Conditions for an energy difference from 2-RDM bounds: 6 electrons in 5 orbitals of [Cl···CH₃···NHCH₃]⁻ with C1 1.88 Å from Cl and 2.67 Å from N

The reacting complex [Cl···CH₃···NHCH₃]⁻, with C1 1.88 Å from Cl and 2.67 Å from N, in a straight line. Bond lengths in Å: C1–H2 1.08. We keep 6 electrons in 5 localized RHF/6-31G orbitals, and freeze the other 38. Filled in the mean field: 1 = σ(C1–H2), 2 = σ(C1–Cl), 3 = p(N). Empty: 4 = σ*(C1–Cl), 5 = σ*(C1–H2).

H = Σ h_pq E_pq + ½ Σ (pq|rs)(E_pq E_rs − δ_qr E_ps), where E_pq = a_p†a_q + b_p†b_q, and a and b annihilate up and down electrons. Our bounds are for this finite model, defined by these rounded integrals, with h_pq = h_qp, (pq|rs) = (qp|rs) = (rs|pq) and all others zero. Repulsion integrals under 5 were replaced by their mean field. All energies are in millihartree.
h11 = −2349, h22 = −2059, h33 = −1381, h44 = −1628, h55 = −1419, h12 = −99, h13 = 5, h14 = −23, h15 = −117, h23 = 56, h24 = −229, h25 = −40, h34 = 53, h35 = 4, h45 = −44
(11|11) = 701, (11|22) = 348, (11|33) = 210, (11|44) = 439, (11|55) = 642, (22|22) = 561, (22|33) = 148, (22|44) = 470, (22|55) = 337, (33|33) = 594, (33|44) = 201, (33|55) = 205, (44|44) = 520, (44|55) = 427, (55|55) = 640
(12|12) = 13, (14|14) = 30, (15|15) = 159, (24|24) = 116, (25|25) = 10, (34|34) = 15, (45|45) = 24
(11|13) = −8, (11|23) = −15, (11|24) = 106, (11|25) = 26, (11|34) = −29, (11|35) = −5, (22|12) = 23, (22|13) = −6, (22|14) = 28, (22|15) = 62, (22|24) = −31, (22|34) = −37, (22|45) = 19, (33|12) = −7, (33|14) = −15, (33|24) = 34, (33|34) = 61, (33|35) = 7, (33|45) = −7, (44|12) = 15, (44|13) = −5, (44|14) = 10, (44|15) = 102, (44|23) = −10, (44|24) = 69, (44|34) = −35, (55|13) = −6, (55|15) = −24, (55|23) = −14, (55|24) = 102, (55|25) = 24, (55|34) = −27, (55|45) = −5
(12|14) = 18, (12|15) = 12, (12|24) = 5, (12|25) = 8, (12|45) = 14, (13|14) = −5, (14|25) = 12, (14|45) = 24, (15|24) = 40, (15|25) = −7, (15|34) = −10, (23|24) = −13, (24|25) = 9, (24|45) = −7, (25|45) = 12

Let Δ be the energy of the lowest doublet with 7 electrons less that of the lowest singlet with 6, which is the energy of attaching an electron within these orbitals. The difference of two lower bounds only estimates Δ. A rigorous window takes each lower bound against the other state's upper bound, so its width is the sum of the two gaps. Which conditions narrow it? The variational 2-RDM (two-electron reduced density matrix) lower bound, or bootstrap, is a semidefinite program. Its unknowns are the one- and two-body moments (expectation values), and it minimizes ⟨H⟩ under conditions that the true state meets. The moments that it finds, the minimizer, need not be those of any state. They can be taken real, and averaged over spin rotations. For an open shell, averaging over rotations makes the program smaller but the bound weaker. We start with the sum rules ⟨N⟩ = 6, ⟨E_pq N⟩ = 6⟨E_pq⟩ and ⟨S²⟩ = 0 for the singlet, or ⟨N⟩ = 7, ⟨E_pq N⟩ = 7⟨E_pq⟩ and ⟨S²⟩ = ¾ for the doublet, and with ⟨O†O⟩ ≥ 0 for every O that removes two electrons (the P condition), adds two (Q) or moves one (G). At each step we try further conditions, going on to larger ones, up to a limit, if none gains much. We shortlist them by their results, and from that list keep for both states the cheapest that narrows the window at least three quarters as much as the best. Where a cost differs between the states we give the larger.

For orbital 1, say, α1 = a1†a1, β1 = b1†b1, α1′ = 1 − α1, n1 = E11, m1 = 2 − n1, S1 is its spin, and z1, s1 and d1 project on zero, single and double occupation. Numbers are computed in floating point unless they are called proved. Proved bounds are rounded outwards. Unproved energies and gains can be off by 1 in their last digit, as we round them so that they add up. Working uses the printed numbers, an expectation value given without working uses the unrounded moments, and a 0 may be a small number rounded.

The upper bounds come from trial states. Their main configurations are given as the number of electrons in each orbital, with their weights rounded down.
With 6 electrons, the lowest singlet eigenvector is at −6952.337, with 22200 98.1%, 02202 0.79%, 20220 0.75%, 11211 0.14%, 02220 0.03%, 21210 0.02%.
With 7 electrons, the lowest doublet eigenvector is at −6533.743, with 22210 96.1%, 12211 1.3%, 21220 0.84%, 02212 0.71%, 22201 0.57%, 22120 0.25%.
They put Δ at 418.594.

Step 1. P, Q and G leave gaps of 0.961 and 1.312. So the difference of the two lower bounds has an error of −0.351, and the window on Δ has width 2.273.

We look at the singlet. We show a few of the moments, rounded, in units of 10⁻⁵. We mostly pick ones that differ a lot from the trial state's, or that a test below depends on.
moment | meaning | trial state | minimizer
z1 | σ(C1–H2) empty | 835 | 895
m1m2 | holes in σ(C1–H2) times holes in σ(C1–Cl) | 195 | 573
m2n5 | holes in σ(C1–Cl) times electrons in σ*(C1–H2) | 221 | 562
n4n5 | electrons in σ*(C1–Cl) times electrons in σ*(C1–H2) | 205 | 636
S1·S4 | spin correlation of σ(C1–H2) and σ*(C1–Cl) | 35 | 65
E42² | a pair from σ(C1–Cl) to σ*(C1–Cl) | −17425 | −18011
E51² | a pair from σ(C1–H2) to σ*(C1–H2) | −17798 | −18246
Against the trial state, the minimizer changes the terms of H that move no electrons by +1.19. Among the others, it saves most on moving a pair from σ(C1–H2) to σ*(C1–H2) (−0.71), then a pair from σ(C1–Cl) to σ*(C1–Cl) (−0.68), then two electrons from σ(C1–H2) and σ(C1–Cl) to σ*(C1–Cl) and σ*(C1–H2) (−0.59).
With K = n4 + n5 electrons excited, ⟨K(K − 1)⟩/⟨K⟩ would be 1 for double excitations alone. It is 1.01 in the trial state and 1.26 in the minimizer, whose excitations come in larger bunches.

To find the numbered tests, we scan thousands of simple inequalities at the minimizer, and pick a few that it breaks, favouring short ones with a large estimated gain.

(1) The spin of σ*(C1–Cl) can couple to σ(C1–H2) only while that holds one electron, and S1·S4 is −¾ in a singlet and ¼ in a triplet. So S1·S4 ≤ ¼ s1.
⟨¼ s1 − S1·S4⟩ = ¼(109) − 65 ≈ −38, which is impossible. The trial state gives 10.3.

We look at the doublet. The unit is now 10⁻⁴.
moment | meaning | trial state | minimizer
d5 | σ*(C1–H2) doubly occupied | 75 | 93
z1 | σ(C1–H2) empty | 73 | 82
m1n5 | holes in σ(C1–H2) times electrons in σ*(C1–H2) | 434 | 472
S1·S4 | spin correlation of σ(C1–H2) and σ*(C1–Cl) | 32 | 59
E51E42 | electrons from σ(C1–H2) to σ*(C1–H2) and from σ(C1–Cl) to σ*(C1–Cl) | −205 | −340
Against the trial state, the minimizer changes the terms of H that move no electrons by +1.29. Among the others, it saves most on moving two electrons from σ(C1–H2) and σ(C1–Cl) to σ*(C1–Cl) and σ*(C1–H2) (−0.99), then an electron from σ(C1–H2) to σ*(C1–H2) (−0.89), then a pair from σ(C1–H2) to σ*(C1–H2) (−0.76).

(2) W = S1·S5 − S1·S4 vanishes unless σ(C1–H2) has an unpaired electron. If only orbital 5 has one too, W ≥ −¾, and if only 4 has, W ≥ −¼. If both have, W is 0 in the quartet and ±½√3 in the doublets. So, rounding down, W ≥ −⅞ s1.
⟨⅞ s1 + S1·S5 − S1·S4⟩ = ⅞(133) + (−85) − 59 ≈ −27.6, which is impossible. The trial state gives 10.6. Mixing in 27.6/38.2 ≈ 72% of the trial state would repair it, so alone it can close at most that much of the gap.

Erdahl's T1 condition is ⟨O†O + OO†⟩ ≥ 0 for any sum O of products of three annihilators. The three-body terms cancel.
(3) This tests the amplitude for moving an electron from σ(C1–H2) to σ*(C1–H2) with the T1 operators u = a1b4a5, v = a1b1a5 and w = a4a5b5, writing (u,v) for ⟨u†v + vu†⟩.
(u,u) = ⟨α1β4α5 + α1′β4′α5′⟩ = ⟨α1′ − α1′β4 − α1′α5 + β4α5⟩ = 148 − 95 − 146 + 98 = 5
(v,v) = ⟨α1β1α5 + α1′β1′α5′⟩ = ⟨α5 + α1′β1′ − α1′α5 − β1′α5⟩ = 180 + 82 − 146 − 90 = 26
(w,w) = ⟨α4α5β5 + α4′α5′β5′⟩ = ⟨1 − α4 − α5 − β5 + α4α5 + α4β5 + α5β5⟩ = 10000 − 5031 − 180 − 180 + 57 + 98 + 93 = 4857
(u,v) = ⟨−b4†b1α1′ + b4†b1α5⟩ = −0 + (−19) = −19
(u,w) = ⟨−a4†b5†b4a1⟩ = 258
(v,w) = ⟨−a4†b5†b1a1⟩ = −34
For O = 20u + 8v − w, (O,O) = 400(5) + 64(26) + 4857 + 320(−19) − 40(258) − 16(−34) = −7335, which is impossible. The trial state gives 913.

T2 is like T1, but for products of a creator followed by two annihilators. Braces limit O to some orbitals. Three sets in braces give the orbitals for each of O's three factors. We can ask that a few orbitals have a positive reduced density matrix, with only the electron numbers and spins that the other orbitals can complete. Its higher moments are new unknowns, shared with any other condition on those orbitals.
A condition's cost is its number of Lagrange multipliers: one for an equation or inequality, and r(r + 1)/2 for each spin block with r rows, which makes 1000 for P, Q and G. Its gain is the rise in the bound when we add it and solve again.
To search for good orbitals for a type of condition, we estimate the gains of many choices for one state, solve with up to three of the most promising, and list the best for that state. Other candidates may just take the orbitals of a numbered test. In all we solve with 18 conditions, and list 10.
condition | cost | singlet's gain | doublet's gain | error | width
(2) alone | 1 | 0.050 | 0.151 | −0.250 | 2.072
(3) with any coefficients | 6 | 0.000 | 0.553 | +0.202 | 1.720
density matrix of {1,4} | 15 | 0.062 | 0.227 | −0.186 | 1.984
(1) for every choice of orbitals | 20 | 0.063 | 0.195 | −0.219 | 2.015
T1 on {1,4,5} | 37 | 0.261 | 0.822 | +0.210 | 1.190
T2 on {1,4} | 39 | 0.023 | 0.033 | −0.341 | 2.217
(3) for every choice of orbitals | 60 | 0.000 | 0.515 | +0.164 | 1.758
density matrix of {1,4,5} | 91 | 0.562 | 1.172 | +0.259 | 0.539
T1 on {1,4}{1,5}{2,4,5} | 130 | 0.708 | 1.076 | +0.017 | 0.489
T2 on {2,4}†{1,5}{1,4,5} | 157 | 0.235 | 0.877 | +0.291 | 1.161
We keep the density matrix of {1,4,5}, and the gaps become 0.399 and 0.140.

Step 2. The singlet has the larger gap.
moment | meaning | trial state | minimizer
m1m2 | holes in σ(C1–H2) times holes in σ(C1–Cl) | 20 | 38
m1n4 | holes in σ(C1–H2) times electrons in σ*(C1–Cl) | 35 | 54
m1n5 | holes in σ(C1–H2) times electrons in σ*(C1–H2) | 339 | 353
n4n5 | electrons in σ*(C1–Cl) times electrons in σ*(C1–H2) | 21 | 41
E41E52 | electrons from σ(C1–H2) to σ*(C1–Cl) and from σ(C1–Cl) to σ*(C1–H2) | 8 | −76

The negative eigenvalues of the whole T1 matrix, over spin orbitals, add up to −75 in those units, with most weight on products of the orbitals 145 (18%), 245 (17%), 125 (16%) and 124 (14%). Those of T2 add up to −433, led by 1†24 (6%), 2†15 (6%), 4†15 (6%) and 5†15 (5%).

(4) This tests the amplitude for moving two electrons from σ(C1–H2) and σ*(C1–Cl) to σ(C1–Cl) and σ*(C1–H2) with the T1 operators u = a1b4a5, v = a2a4b4 and w = a2a5b5.
(u,u) = ⟨α1β4α5 + α1′β4′α5′⟩ = ⟨α1′ − α1′β4 − α1′α5 + β4α5⟩ = 95 − 14 − 91 + 12 = 2
(v,v) = ⟨α2α4β4 + α2′α4′β4′⟩ = ⟨α2′ − α2′α4 − α2′β4 + α4β4⟩ = 89 − 88 − 82 + 86 = 5
(w,w) = ⟨α2α5β5 + α2′α5′β5′⟩ = ⟨α2′ − α2′α5 − α2′β5 + α5β5⟩ = 89 − 8 − 11 + 85 = 155
(u,v) = ⟨−a1†a5†a4a2⟩ = 0
(u,w) = ⟨−a2†b5†b4a1⟩ = 24
(v,w) = ⟨a5†b5†b4a4⟩ = 20
For O = 5u + 3v − w, (O,O) = 25(2) + 9(5) + 155 + 30(0) − 10(24) − 6(20) = −110, which is impossible. The trial state gives 29.3.

T2′ extends T2 by letting each of its two squares add its own single annihilators, on any of the same orbitals, to O.
We solve with 16 conditions, and list 7.
condition | cost | singlet's gain | doublet's gain | error | width
(4) with any coefficients | 6 | 0.125 | 0.000 | +0.134 | 0.414
T1 on {1,2,5} | 37 | 0.001 | 0.002 | +0.260 | 0.536
T2 on {1,2} | 39 | 0.000 | 0.000 | +0.259 | 0.539
density matrix of {1,2,4} | 91 | 0.152 | 0.075 | +0.182 | 0.312
(4) for every choice of orbitals | 120 | 0.113 | 0.000 | +0.146 | 0.426
T2 on {2,4}†{1,5}{2,5} | 126 | 0.103 | 0.000 | +0.156 | 0.436
T2′ on {1,2}†{4,5}{4,5} | 139 | 0.088 | 0.000 | +0.171 | 0.451
We keep the density matrix of {1,2,4}, and the gaps become 0.247 and 0.065.

Step 3. The singlet has the larger gap. The unit is now 10⁻⁵.
moment | meaning | trial state | minimizer
m1n4 | holes in σ(C1–H2) times electrons in σ*(C1–Cl) | 349 | 466
m1n5 | holes in σ(C1–H2) times electrons in σ*(C1–H2) | 3386 | 3474
n4n5 | electrons in σ*(C1–Cl) times electrons in σ*(C1–H2) | 205 | 328
E42² | a pair from σ(C1–Cl) to σ*(C1–Cl) | −17425 | −17610
E51² | a pair from σ(C1–H2) to σ*(C1–H2) | −17798 | −17961

(5) This tests the amplitude for moving two electrons from σ(C1–H2) and σ*(C1–Cl) to σ(C1–Cl) and σ*(C1–H2) with the T1 operators u = a1b4a5 and v = a2a5b5.
(u,u) = ⟨α1β4α5 + α1′β4′α5′⟩ = ⟨α1′ − α1′β4 − α1′α5 + β4α5⟩ = 942 − 126 − 898 + 101 = 19
(v,v) = ⟨α2α5β5 + α2′α5′β5′⟩ = ⟨α2′ − α2′α5 − α2′β5 + α5β5⟩ = 890 − 62 − 84 + 837 = 1581
(u,v) = ⟨−a2†b5†b4a1⟩ = 214
For O = 8u − v, (O,O) = 64(19) + 1581 − 16(214) = −627, which is impossible. The trial state gives 377. So alone it can close at most 627/1004 ≈ 62% of the gap.

We solve with 17 conditions, and list 9.
condition | cost | singlet's gain | doublet's gain | error | width
(5) alone | 1 | 0.017 | 0.000 | +0.165 | 0.295
T1 on {5}{1,2}{4,5} | 24 | 0.034 | 0.000 | +0.148 | 0.278
T1 on {1,2,3} | 37 | 0.000 | 0.000 | +0.182 | 0.312
T1 on {5}{4,5}{1,2,4} | 39 | 0.047 | 0.000 | +0.135 | 0.265
T2′ on {1,2} | 81 | 0.000 | 0.000 | +0.182 | 0.312
T2 on {1,4,5}†{5}{1,2} | 99 | 0.035 | 0.000 | +0.147 | 0.277
T2′ on {2,5}†{5}{1,4} | 146 | 0.002 | 0.000 | +0.180 | 0.310
T1 on {1,2,4,5} | 220 | 0.107 | 0.036 | +0.111 | 0.169
T2 on {1,2,3,5}†{1}{2,4,5} | 378 | 0.069 | 0.000 | +0.113 | 0.243
We keep T1 on {1,2,4,5}, and the gaps become 0.140 and 0.029.

For comparison, P, Q and G would leave 0.058 and 0.077 with all of T1 at a cost of 875, or 0.001 and 0.000 with all of T2′ at a cost of 10455.

For the member of the multiplet with Sz = S, which S₊ annihilates, instead of the average over rotations, P, Q and G alone would cost 2795 and leave an energy gap of 0.009 for the doublet.

For the conditions that we kept, the Lagrange multipliers write H as a constant plus terms with nonnegative expectation values (a sum-of-squares certificate, too long to print). Rounding them and the trial states, checking in exact arithmetic and rounding the result outwards proves −6952.478 ≤ E(singlet) ≤ −6952.337 and −6533.772 ≤ E(doublet) ≤ −6533.742.
So 418.565 ≤ Δ ≤ 418.736.